Two equal rooms joined by two doors

The hard box 0 < x < 6, 0 < y < 7 has a thin hard wall at x = 3, open for 0 < y < 3 and 5 < y < 6. Bound the lowest levels of the continuum −∇².

Bounds, including those on the lowest level's shift, are rounded outwards (lower ones down, upper ones up). Gaps and the shift come from the printed numbers.

Without the wall, the first levels are 85π²/1764 = 0.4756 and 193π²/1764 = 1.080. With the doors shut, the first is 58π²/441 = 1.298. At energy E, the mode sin qy with q = mπ/7 has κ = √(q² − E), and with unit value at the wall and zero at both ends, its slope drops there by D = 2κ coth 3κ.

Weinstein's method lowers the levels by relaxing ψ = 0 on the wall to the single condition ∫gψ dy = 0. Take g = 12 on (3, 3.25), 3 on (3.25, 4.75), 2 on (4.75, 5) and 2 on (6, 6.25), so that G = ∫g sin qy dy = [12 cos(3q) − 9 cos(13q/4) − cos(19q/4) − 2 cos(5q) + 2 cos(6q) − 2 cos(25q/4)]/q. At E = 0.903:

m | κ | D | G | G²/D ≤
1 | 0.837603i | −2.3035 | 7.8597 | −26.81
2 | 0.3120i | 0.4596 | −1.643 | 5.88
3 | 0.9538 | 1.920 | −4.966 | 12.85
4 | 1.523 | 3.047 | 0.506 | 0.09
5 | 2.033 | 4.066 | 3.089 | 2.35
6 | 2.5196 | 5.039 | 0.449 | 0.05
7 | 2.9944 | 5.989 | −0.746 | 0.10
8 | 3.4624 | 6.925 | −2.592 | 0.98
9 | 3.926 | 7.852 | 0.263 | 0.01
10 | 4.386 | 8.772 | 3.448 | 1.36

The later terms add at most 2.99, for a total of at most −0.15. A negative total means that the constraint removes the one level below E, so λ₁ ≥ 0.903. From above, let ψ solve −∇²ψ = Eψ in each room. Across the doors it is piecewise linear, with 0 at the ends and 6 at 1.5, 5 at 2.5 and 1 at 5.5. Its transform is F = [5 sin(3q/2) + 9 sin(5q/2) − 10 sin(3q) − 2 sin(5q) + 4 sin(11q/2) − 2 sin(6q)]/q². At E = 0.94:

m | κ | D | F | F²D ≤
1 | 0.8594i | −2.721 | 7.643 | −158.9
2 | 0.3665i | 0.3735 | 8.919 | 29.8
3 | 0.9342 | 1.882 | 6.127 | 70.7
4 | 1.5109 | 3.022 | 0.174 | 0.1
5 | 2.024 | 4.048 | −2.297 | 21.4
6 | 2.512 | 5.024 | −1.010 | 5.2
8 | 3.457 | 6.914 | 1.053 | 7.7
9 | 3.921 | 7.842 | −0.224 | 0.4
10 | 4.382 | 8.764 | −0.856 | 6.5
11 | 4.8406 | 9.681 | 0.045 | 0.1

The modes that the table skips have F = 0. The later terms add at most 16.2, for a total of at most −0.8. This has the sign of ∫|∇ψ|² − Eψ², so λ₁ ≤ 0.94. With several functions of each kind the sums become matrices, whose negative eigenvalues count the levels. The first row below starts afresh, with a constant g on each piece of wall and a single hat function in each door, and later rows subdivide these, most finely near the wall's tips. Levels that the first row already fixes to within 0.05% are left out.

functions g, ψ | λ₁ | λ₃ | λ₅ | λ₁'s gap/shift | time
2, 2 | 0.849 to 0.995 | 1.36 to 1.56 | 2.32 to 2.59 | 38% | 90 ms
9, 6 | 0.907 to 0.930 | 1.505 to 1.536 | 2.501 to 2.558 | 6.0% | 0.2 s
16, 14 | 0.9135 to 0.9190 | 1.514 to 1.522 | 2.509 to 2.520 | 1.4% | 0.3 s
33, 32 | 0.91559 to 0.91607 | 1.517 to 1.518 | 2.512 to 2.514 | 0.13% | 0.5 s

The shift of λ₁ from the shut room is 0.3819 to 0.3825, and the table divides by the first. This shift is also the splitting from the lowest odd state, since that ignores the doors.